H₄³⁺ as a chain of two pairs, lowest π state: a two-sided bound from Temple's inequality, with the next level bounded by Sturmians

An electron moves around these fixed nuclei, with positions (x, y, z) in bohr:
  1: charge 1 at (0, 0, −1.75)
  2: charge 1 at (0, 0, −0.75)
  3: charge 1 at (0, 0, 0.75)
  4: charge 1 at (0, 0, 1.75)
E is the lowest level that is odd in x. In atomic units, without the constant repulsion between the nuclei, H = −∇²/2 + V, where V is the sum over the nuclei of −(charge)/(distance from the nucleus). The lowest such state is χ = x times a positive function, as it has no nodes beyond those that its symmetry forces. Since ∇²χ = 0, ∇²(χf) = χΔf, where Δf = ∇²f + 2∇χ·∇f/χ.
A variational calculation with many Gaussians gives E ≈ −1.2593 (computed). It guides the search, but the proof does not rely on it. The task is to bound E from both sides, without a basis set. Proved bounds are rounded outwards at each step, and the window comes from the printed bounds.

Let E₁ be the next level among states that are odd in x and even in y and z, as the lowest one is. On these states (H − E)(H − E₁) ≥ 0, as no level lies between. For a trial state with mean ⟨H⟩ < E₁ and variance σ² = ⟨H²⟩ − ⟨H⟩², that gives
  ⟨H⟩ − σ²/(E₁ − ⟨H⟩) ≤ E ≤ ⟨H⟩ (Temple's inequality).
E₁ may be replaced by a proved lower bound that is still above ⟨H⟩, but not by a variational estimate, which is too high. So first bound E₁ from below.

Let T = (k² − ∇²)/2. By the Birman–Schwinger principle, H has as many levels below −k²/2 as −kT⁻¹V has eigenvalues above k. For one nucleus of charge Z, that operator's eigenvalues are Z/n, and its eigenfunctions are the Sturmians of shell n, which are hydrogen-like orbitals that all have the exponent k. Keep the shells n ≤ N on each nucleus, and raise its other eigenvalues to Z/(N + 1). In the inner product ⟨f|T|g⟩, that gives
  −kT⁻¹V ≤ C + F,
where the number C is the sum of Z/(N + 1) over the nuclei, and F is the sum of Z(1/n − 1/(N + 1)) times the projection on each shell that is kept. F has finite rank, so its eigenvalues are those of a small matrix of the Sturmians' overlaps. These are polynomials times exponentials, such as (1 + kR) exp(−kR) for two 1s Sturmians a distance R apart. If C plus F's second largest eigenvalue on these states is at most k, then E₁ ≥ −k²/2. Each step tries one more shell on each group of nuclei, up to N = 3, and keeps the best if it gains enough. Here are the smallest such k, rounded up, as shells are added, where N is listed for the groups of nuclei {1, 4} and {2, 3}:
  N | size of the matrix | C | k | F's two largest eigenvalues | −k²/2, rounded down
  2, 2 | 2 | 1.333 | 1.39 | 0.397, 0.048 | −0.97
  3, 2 | 4 | 1.167 | 1.3 | 0.535, 0.128 | −0.85 (kept)
  2, 3 | 4 | 1.167 | 1.31 | 0.555, 0.136 | −0.86
  3, 3 | 6 | 1.000 | 1.2 | 0.712, 0.198 | −0.72 (kept)
At k = 1.2, the condition was verified in interval arithmetic, which proves E₁ ≥ −0.72.

Terms that are alike share a coefficient, and are written as sums:
  Σ is over all the nuclei
  Σ_A is over nuclei 1 and 4
  Σ_B is over nuclei 2 and 3
  Σ_K is over the pairs (1, 2) and (4, 3), 1.0 apart
  Σ_L is over the pair (2, 3), 1.5 apart
Inside a sum, a is the electron's distance from the first nucleus and b from the second. So |∇a| = 1 and Δa = 4/a, and c = ∇a·∇b is the cosine of the angle between the directions to the two nuclei. Also r² = x² + y² + z².

Now take ψ = χP, with P a combination of Slater-like functions, so that Hψ = χ(VP − ΔP/2). The variance is the mean square of Hψ/ψ − ⟨H⟩, the deviation of the local energy. The tables of regions show where that is large, but do not steer the search. Each round scans a fixed list of functions, with exponents and constants sized from the variational calculation, skipping any that are nearly combinations of those in use. Of the candidates that do not raise ⟨H⟩ too far, it keeps the one that gives the least σ². The others shown are sampled afterwards, favouring a low σ² or ⟨H⟩ but leaving out near-ties with the one kept. These rounds are only computed, and the last state is then treated rigorously.

Using the computed E, draw an exponent at random near 0.9√(−2E), and round it. Start with equal orbitals on all the nuclei, P = Σ(exp(−1.5a)).
Then ⟨H⟩ ≈ −1.20 and σ² ≈ 0.14. Temple's correction is about 0.14/0.48 ≈ 0.29.

Round 1. The variance comes from these regions:
  region | probability | share of σ² | mean deviation there
  within 0.3 of nucleus 1 or 4 | under 0.5% | 13% | 4.3
  within 0.3 of nucleus 2 or 3 | under 0.5% | 9% | 3.2
  in between | 95% | 77% | within ±0.005
  over 3 from every nucleus | 5% | 1% | −0.12
Some of the candidates have these Laplacians:
  f = Σ_B(exp(−1.5a)/(5 + a)), Δf = Σ_B((−6/(a(5 + a)) + 2.25/(5 + a) − 4/(a(5 + a)²) + 3/(5 + a)² + 2/(5 + a)³) exp(−1.5a)).
  f = exp(−2√(3 + r²)), Δf = (4r²/(3 + r²) + 2r²/((3 + r²)√(3 + r²)) − 10/√(3 + r²)) exp(−2√(3 + r²)).
  f = exp(−1.5√(3 + r²)), Δf = (2.25r²/(3 + r²) + 1.5r²/((3 + r²)√(3 + r²)) − 7.5/√(3 + r²)) exp(−1.5√(3 + r²)).
  f = Σ_B(a² exp(−4a)), Δf = Σ_B((10 − 32a + 16a²) exp(−4a)).
With the coefficients that minimize σ² for each of the 81 candidates, the results include:
  function | its coefficient | ⟨H⟩ | σ²
  Σ_B(exp(−1.5a)/(5 + a)) | 1.3 | −1.2045 | 0.140
  exp(−2√(3 + r²)) | 42 | −1.2452 | 0.0227
  exp(−1.5√(3 + r²)) | 17 | −1.2569 | 0.00754
  Σ_B(a² exp(−4a)) | 2.5 | −1.1963 | 0.131
Keep exp(−1.5√(3 + r²)). Rounded, P = Σ(exp(−1.5a)) + 17 exp(−1.5√(3 + r²)).
Then ⟨H⟩ ≈ −1.257 and σ² ≈ 0.0076. Temple's correction is about 0.0076/0.54 ≈ 0.014.

Round 2. The variance comes from these regions:
  region | probability | share of σ² | mean deviation there
  within 0.3 of nucleus 1 or 4 | under 0.5% | 13% | 1.8
  within 0.3 of nucleus 2 or 3 | under 0.5% | 1% | 0.07
  in between | 92% | 85% | within ±0.005
  over 3 from every nucleus | 8% | 1% | 0.031
Some of the candidates have these Laplacians:
  f = Σ_K(exp(−0.3a − 1.2b)), Δf = Σ_K((−1.2/a − 4.8/b + 0.09(17 + 8c)) exp(−0.3a − 1.2b)).
  f = Σ_B(a exp(−4a)), Δf = Σ_B((4/a − 24 + 16a) exp(−4a)).
  f = Σ_K((a − b) exp(−1.5a)), Δf = Σ_K((4/a − 4/b − 9 + 6b/a + 2.25a − 2.25b + 3c) exp(−1.5a)).
  f = Σ_K(exp(−1.5a)/(5 + b)), Δf = Σ_K((−6/(a(5 + b)) + 2.25/(5 + b) − 4/(b(5 + b)²) + 3c/(5 + b)² + 2/(5 + b)³) exp(−1.5a)).
With the coefficients that minimize σ² for each of the 80 candidates, the results include:
  function | its coefficient | ⟨H⟩ | σ²
  Σ_K(exp(−0.3a − 1.2b)) | 2.2 | −1.2585 | 0.00257
  Σ_B(a exp(−4a)) | 1.8 | −1.2575 | 0.00545
  Σ_K((a − b) exp(−1.5a)) | 0.38 | −1.2587 | 0.00181
  Σ_K(exp(−1.5a)/(5 + b)) | −2.5 | −1.2578 | 0.00500
Keep Σ_K((a − b) exp(−1.5a)). Rounded, P = Σ(exp(−1.5a)) + 12 exp(−1.5√(3 + r²)) + 0.4 Σ_K((a − b) exp(−1.5a)).
Then ⟨H⟩ ≈ −1.2588 and σ² ≈ 0.0019. Temple's correction is about 0.0019/0.54 ≈ 0.0035.

Round 3. The variance comes from these regions:
  region | probability | share of σ² | mean deviation there
  within 0.3 of nucleus 2 or 3 | under 0.5% | 33% | 0.8
  over 3 from every nucleus | 7% | 2% | 0.022
  elsewhere | 93% | 65% | −0.002
Some of the candidates have these Laplacians:
  f = Σ_L((a² − b²) exp(−4a) + (b² − a²) exp(−4b)), Δf = Σ_L((−32a + 16b²/a + 16a² − 16b² + 16bc) exp(−4a) + (16a²/b − 32b − 16a² + 16ac + 16b²) exp(−4b)).
  f = Σ_L((a² − b²) exp(−2a) + (b² − a²) exp(−2b)), Δf = Σ_L((−16a + 8b²/a + 4a² − 4b² + 8bc) exp(−2a) + (8a²/b − 16b − 4a² + 8ac + 4b²) exp(−2b)).
  f = Σ_L((a − b) exp(−1.5a) + (b − a) exp(−1.5b)), Δf = Σ_L((4/a − 4/b − 9 + 6b/a + 2.25a − 2.25b + 3c) exp(−1.5a) + (−4/a + 4/b − 9 + 6a/b − 2.25a + 2.25b + 3c) exp(−1.5b)).
  f = Σ_B(a exp(−2a)), Δf = Σ_B((4/a − 12 + 4a) exp(−2a)).
  f = Σ_A(a exp(−4a)), Δf = Σ_A((4/a − 24 + 16a) exp(−4a)).
  f = z² exp(−1.5√(10 + r²))/(10 + r²), Δf = (2/(10 + r²) − 13.5z²/((10 + r²)√(10 + r²)) − 18z²/(10 + r²)² + 2.25r²z²/(10 + r²)² + 7.5r²z²/((10 + r²)²√(10 + r²)) + 8r²z²/(10 + r²)³) exp(−1.5√(10 + r²)).
With the coefficients that minimize σ² for each of the 79 candidates, the results include:
  function | its coefficient | ⟨H⟩ | σ²
  Σ_L((a² − b²) exp(−4a) + (b² − a²) exp(−4b)) | 0.11 | −1.25914 | 5.15×10⁻⁴
  Σ_L((a² − b²) exp(−2a) + (b² − a²) exp(−2b)) | 0.11 | −1.25905 | 0.00102
  Σ_L((a − b) exp(−1.5a) + (b − a) exp(−1.5b)) | 0.20 | −1.25915 | 7.22×10⁻⁴
  Σ_B(a exp(−2a)) | 0.65 | −1.25924 | 4.06×10⁻⁴
  Σ_A(a exp(−4a)) | no gain (meaning under about 1%)
  z² exp(−1.5√(10 + r²))/(10 + r²) | 15 | −1.25867 | 0.00169
Keep Σ_B(a exp(−2a)). Rounded, P = Σ(exp(−1.5a)) + 10.3 exp(−1.5√(3 + r²)) + 0.37 Σ_K((a − b) exp(−1.5a)) + 0.7 Σ_B(a exp(−2a)).
Then ⟨H⟩ ≈ −1.25923 and σ² ≈ 4.1×10⁻⁴. Temple's correction is about 4.1×10⁻⁴/0.54 ≈ 7.6×10⁻⁴.

Round 4. The variance comes from these regions:
  region | probability | share of σ² | mean deviation there
  within 0.3 of nucleus 1 or 4 | under 0.5% | 1% | 0.04
  within 0.3 of nucleus 2 or 3 | under 0.5% | 6% | −0.12
  in between | 93% | 92% | within ±0.0005
  over 3 from every nucleus | 7% | 1% | −0.006
Some of the candidates have these Laplacians:
  f = Σ_K(a exp(−1.5b)), Δf = Σ_K((4/a − 6a/b + 2.25a − 3c) exp(−1.5b)).
  f = Σ_B(exp(−2a)), Δf = Σ_B((4 − 8/a) exp(−2a)).
  f = Σ_K(exp(−a − b)), Δf = Σ_K((−4/a − 4/b + 2 + 2c) exp(−a − b)).
  f = Σ_K((a² − b²) exp(−2a)), Δf = Σ_K((−16a + 8b²/a + 4a² − 4b² + 8bc) exp(−2a)).
  f = Σ_K(exp(−0.75a − 0.75b)/(a + b)), Δf = Σ_K((−3/(a(a + b)) − 3/(b(a + b)) + 1.125(1 + c)/(a + b) − 4/(a(a + b)²) − 4/(b(a + b)²) + 3(1 + c)/(a + b)² + 4(1 + c)/(a + b)³) exp(−0.75a − 0.75b)).
  f = Σ_L(exp(−2a − 2b)), Δf = Σ_L((−8/a − 8/b + 8 + 8c) exp(−2a − 2b)).
With the coefficients that minimize σ² for each of the 78 candidates, the results include:
  function | its coefficient | ⟨H⟩ | σ²
  Σ_K(a exp(−1.5b)) | 0.13 | −1.25928 | 1.76×10⁻⁴
  Σ_B(exp(−2a)) | 0.11 | −1.25921 | 3.54×10⁻⁴
  Σ_K(exp(−a − b)) | −0.37 | −1.25927 | 2.06×10⁻⁴
  Σ_K((a² − b²) exp(−2a)) | −0.020 | −1.25924 | 4.02×10⁻⁴
  Σ_K(exp(−0.75a − 0.75b)/(a + b)) | −0.14 | −1.25927 | 2.75×10⁻⁴
  Σ_L(exp(−2a − 2b)) | 1.5 | −1.25925 | 1.42×10⁻⁴
Keep Σ_L(exp(−2a − 2b)). Rounded, P = Σ(exp(−1.5a)) + 10.6 exp(−1.5√(3 + r²)) + 0.36 Σ_K((a − b) exp(−1.5a)) + 0.8 Σ_B(a exp(−2a)) + 1.5 Σ_L(exp(−2a − 2b)).
Then ⟨H⟩ ≈ −1.25925 and σ² ≈ 1.4×10⁻⁴. Temple's correction is about 1.4×10⁻⁴/0.54 ≈ 2.6×10⁻⁴.
One more round finds a smaller σ², but it is below the search's preset floor on σ², so that state is not kept, and the search stops.

For the last state kept, integration with interval arithmetic on boxes, with separate bounds at the nuclei and far away, gives −1.259258 ≤ ⟨H⟩ ≤ −1.259235 and σ² ≤ 1.44×10⁻⁴. Temple's correction is at most 1.44×10⁻⁴/0.539 ≤ 2.68×10⁻⁴, which proves −1.259526 ≤ E ≤ −1.259235, a window of 2.9×10⁻⁴.